A waveguide of width 4 with three bulges

x | 0 | 4 | 5 | 8 | 10 | 11 | 15 | 17
ceiling | 4 | 3 | 3 | 7 | 7 | 6 | 6 | 3
floor | 0 | −2 | −1 | 0 | 1 | −1 | 0 | −1

Two hard walls run straight between these heights, and level beyond them. Bound the eigenvalues λₙ of −∇² below the continuum.

Bounds are rounded outwards (lower ones down, upper ones up), and all levels with the potential V are rounded down. Gaps and percentages come from the printed numbers, and those over 300% keep two significant digits.

The continuum's edge is π²/16 = 0.6168503. A cross-section of width w costs at least V = π²/w², so the lowest level of −f″ + Vf is a lower bound. Trial states f(x) times the local transverse ground state instead see W = V + (π²(a² + ab + b²)/3 + (a − b)²/4)/w², where a and b are the floor's and ceiling's slopes. So every level of −f″ + Wf is an upper bound (Born–Huang).

x | w | a, b | Ww²
0 to 4 | 4 to 5 | −1/2, −1/4 | 55π²/48 + 1/64 = 11.32
4 to 5 | 5 to 4 | 1, 0 | 4π²/3 + 1/4 = 13.41
5 to 8 | 4 to 7 | 1/3, 4/3 | 16π²/9 + 1/4 = 17.80
8 to 10 | 7 to 6 | 1/2, 0 | 13π²/12 + 1/16 = 10.75
10 to 11 | 6 to 7 | −2, −1 | 10π²/3 + 1/4 = 33.15
11 to 15 | 7 to 6 | 1/4, 0 | 49π²/48 + 1/64 = 10.09
15 to 17 | 6 to 4 | −1/2, −3/2 | 25π²/12 + 1/4 = 20.81

At the energy edge − κ², the solution that decays on the left starts with f′/f = κ. By Sturm, a level lies lower exactly if f has a node or ends with f′/f < −κ. In unit steps, integrate with each step's least V at κ = 0.6, and with its largest W at κ = 0.42. The integration carries unrounded values.

to x | w there | least V | f′/f | largest W | f′/f
1 | 17/4 | 0.546 | 0.558 | 0.708 | 0.480
2 | 9/2 | 0.487 | 0.509 | 0.627 | 0.452
3 | 19/4 | 0.437 | 0.459 | 0.559 | 0.395
4 | 5 | 0.395 | 0.411 | 0.502 | 0.328
5 | 4 | 0.395 | 0.390 | 0.838 | 0.527
6 | 5 | 0.395 | 0.380 | 1.112 | 0.753
7 | 6 | 0.274 | 0.288 | 0.712 | 0.593
8 | 7 | 0.201 | 0.179 | 0.494 | 0.408
9 | 13/2 | 0.201 | 0.104 | 0.255 | 0.146
10 | 6 | 0.234 | 0.073 | 0.299 | −0.002
11 | 7 | 0.201 | 0.015 | 0.921 | 0.414
12 | 27/4 | 0.201 | −0.041 | 0.221 | 0.123
13 | 13/2 | 0.217 | −0.085 | 0.239 | −0.083
14 | 25/4 | 0.234 | −0.119 | 0.258 | −0.303
15 | 6 | 0.253 | −0.139 | 0.280 | −0.696
16 | 5 | 0.274 | −0.142 | 0.832 | −0.909
17 | 4 | 0.395 | −0.011 | 1.301 | −0.818

The first ends above −0.6 with no node, so no level is below 0.2568. The second ends below −0.42, so λ₁ ≤ 0.4405. These and finer steps give these levels, where with V only the first is a bound:

step | levels with V | with W
1 | 0.2671, 0.4059, 0.5408 | 0.4394
1/4 | 0.2834, 0.4328, 0.5662 | 0.4114, 0.5922
1/32 | 0.2885, 0.4414, 0.5738 | 0.4041, 0.5800

Cutting off a lead 1.5 widths down with a Robin wall of coefficient κ leaves a tail that costs at least its threshold minus κ². So λₙ is at least the smaller of that and the cut region's n-th level, which finite elements bound by Lehmann–Goerisch. The same functions, with tails that decay at the rate κ, give upper bounds. Binding is the edge minus the upper bound.

n | κ | lower | upper | binding/edge | gap/binding
1 | 0.521 | 0.345328 | 0.345332 | 44.0% | 0.0015%
2 | 0.2904 | 0.532461 | 0.532469 | 13.7% | 0.0095%
3 | 0.04923 | 0.614413 | 0.614424 | 0.39% | 0.45%

Neumann cuts at x = 0 and 17 leave level 4 at or above 0.7816, so exactly three levels lie below the edge. Of the binding energies of the first three, in steps of 1/32, V gives 121%, 208% and 1800%, and W gives 78%, 44% and nothing.